Boundary terms in a cluster bound for the Kondo lattice model on the stacked kagome lattice at n = 1

Spin-½ electrons move on an infinite three-dimensional lattice with sites A, B and C in each cell. Each site i also has a localized spin ½, labelled i′. Each cell's bonds, with the far end's cell offset in brackets, are of two types:
  α: A–B, A–C, B–C, B–A(1,0,0), C–A(0,1,0), B–C(1,−1,0), with t = 1
  β (between layers): A–A(0,0,1), B–B(0,0,1), C–C(0,0,1), with t = 0.5
Each site has six bonds.

  H = −Σ_bonds t T_ij + Σ_sites J_K S_i·S_i′,

with T_ij = Σ_σ (c†_iσ c_jσ + h.c.), n_i = n_i↑ + n_i↓ and S_i the spin at i. Here J_K = −4. There is n = 1 electron per site, and e is the ground-state energy per site.

Take the cluster A000 B000 A001, with sites numbered 1 to 3 in that order. Sites are named by position, so B100 is site B of cell (1,0,0). Which equalities between the means of equivalent operators raise its lower bound on e most, starting from equal weights?

Bounds are rounded outwards (lower ones down, upper ones up). Gaps and percentages come from the printed numbers.

Averaging a ground state over the lattice's symmetries keeps its energy and gives equivalent terms equal means. All sites are equivalent. So if a cluster operator h has the same total coefficient, for each type of term, as one cell of H − μ Σ n_i, then 3e − 3μ = ⟨h⟩, which is at least the lowest level λ of h over all sectors of particle number and Sᶻ. Each bound has its own best μ, and a cluster's means refer to a mixture of the lowest states of h with the right density. The cluster has the bonds α 12, β 13. Equal weights give
  h = −6 T_12 − 1.5 T_13 − 4(S_1·S_1′ + S_2·S_2′ + S_3·S_3′) − μ[(n_1 + n_2 + n_3)],
and e ≥ −4.5654 at μ ≈ 0.00. The largest sector has 56 states. Some of the means that should agree are (uncertified)
  S_1·S_1′ 0.077, S_2·S_2′ 0.083, S_3·S_3′ 0.239.

Upper bounds come from trial states. Uncorrelated sites, filled at random so as to minimize just the on-site terms, have energy −1. A Fermi sea among frozen local spins (hardly any net spin) gives e ≤ −2.0331. Separate rods holding 5/9 of the bonds, in matrix-product states of bond dimension 50, give e ≤ −1.9053. A gap is the distance from a lower bound to −2.0331, relative to the energy −1 + 2.0331 = 1.0331 gained over the uncorrelated sites.

If operators F and G are equivalent in the lattice, a multiple of F − G may be added to h, and the best one forces ⟨F⟩ = ⟨G⟩. We write d_i = n_i↑ n_i↓, X_ij = Σ_σ (c†_iσ c_jσ + h.c.) n_i,−σ and S_ij = ½ c†_i σ c_j + h.c. (σ being the Pauli matrices). For the five types of operator whose means disagree most, among simple ones on up to three orbitals, imposing just the most violated relation gives
  n_3 d_1 − n_1 d_3, with mean 0.217: e ≥ −4.4294;
  d_1 − d_3, with mean 0.216: e ≥ −4.4371;
  n_3 d_2 − n_2 d_3, with mean 0.214: e ≥ −4.4331;
  S_3·S_3′ − S_1·S_1′, with mean 0.162: e ≥ −4.3674;
  n_1 S_3·S_3′ − n_3 S_1·S_1′, with mean 0.162: e ≥ −4.3898.
Each step below makes such trials and keeps the best, reoptimizing all coefficients. An arrow is a translation, and ~ another symmetry.
step | F | G | their sites | ⟨F⟩, ⟨G⟩ before | both after | lower bound | its rise as a share of the starting gap
1 | S_3·S_3′ | S_1·S_1′ | A001 → A000 | 0.239, 0.077 | 0.099 | −4.3674 | 7.8%
2 | n_3 S_1·S_3′ | n_1 S_1′·S_3 | A001 A000 ~ A000 A001 | −0.005, −0.166 | −0.016 | −4.3629 | 0.2%
3 | S_2′·S_23 | S_3′·S_23 | B000 A001 ~ A001 B000 | 0.012, −0.043 | −0.018 | −4.3585 | 0.2%
4 | X_32 | X_23 | A001 B000 ~ B000 A001 | 0.200, 0.015 | 0.005 | −4.3575 | 0.04%
5 | S_2′·S_3 | S_2·S_3′ | B000 A001 ~ B000 A001 | 0.046, 0.027 | 0.023 | −4.3559 | 0.1%
6 | S_1·S_2′ | S_1′·S_2 | A000 B000 ~ A000 B000 | −0.130, −0.140 | −0.131 | −4.3515 | 0.2%
7 | d_3 S_1′·S_3′ | d_1 S_1′·S_3′ | A001 A000 ~ A000 A001 | −0.011, −0.029 | −0.029 | −4.3514 | 0.004%
8 | S_2·S_2′ | S_1·S_1′ | B000 ~ A000 | 0.099, 0.096 | 0.097 | −4.3501 | 0.1%

Steps 2, 3, 4, 5, 6 and 7 bring in operators that h did not contain. Rounded to three decimals, the final certificate, at μ = 0.001, adds to h
  3.449(S_3·S_3′ − S_1·S_1′) − 0.149(n_3 S_1·S_3′ − n_1 S_1′·S_3) + 1.054(S_2′·S_23 − S_3′·S_23) + 0.019(X_32 − X_23) + 0.518(S_2′·S_3 − S_2·S_3′) + 2.021(S_1·S_2′ − S_1′·S_2) + 0.046(d_3 S_1′·S_3′ − d_1 S_1′·S_3′) + 2.586(S_2·S_2′ − S_1·S_1′).
With 0, 1, 2, … electrons the lowest levels are about 0.00, −8.36, −13.053, −13.053, −13.053, −8.39, −0.01. The proved minimum gives e ≥ [−13.0534 + 0.001 × 3]/3 ≥ −4.3502. A separate certificate, not shown, has less rounded coefficients, and its own minimum over all particle numbers gives −4.3501.

Optimizing the weights of H's terms imposes 4 relations and gives −4.3652. Whole families (on any orbitals, primed or not) add to that:
family | more relations | lower bound | share of that gap closed
+ S_i·S_j | 3 | −4.3623 | 0.1%
+ n_k S_i·S_j | 9 | −4.3626 | 0.1%
+ d_k S_i·S_j | 9 | −4.3628 | 0.1%
+ the families on up to two orbitals together | 11 | −4.3606 | 0.2%
+ the families on up to three orbitals together | 32 | −4.3495 | 0.7%
The single families' largest mismatches at the optimized weights are S_1·S_3′ −0.004 against S_1′·S_3 −0.145; n_3 S_1·S_3′ −0.004 against n_1 S_1′·S_3 −0.145; d_3 S_1·S_3′ 0.001 against d_1 S_1′·S_3 −0.033.
The families X_ij, d_i, n_i d_j and S_k·S_ij, with eleven relations in all, gain next to nothing alone and have no row. The last row took 0.5 s from a warm start, and the eight chosen relations reach 99.7% of its gain over their starting point.

The gap 2.3164 of the best bound splits among the terms of H by the difference of their uncertified means:
term | coefficient per site | mean in the bound | in the best trial state | part of the gap
S_i·S_i′ | −4 | 0.0968 | 0.1190 | −0.0888
T_ij on α bonds | −2 | 1.8778 | 0.7045 | 2.3466
T_ij on β bonds | −0.5 | 0.4135 | 0.2964 | 0.0586

Result: −4.3495 ≤ e ≤ −2.0331, a gap of 224%. The lower bound comes from adding the families on up to three orbitals together, by a separate certificate that is not shown.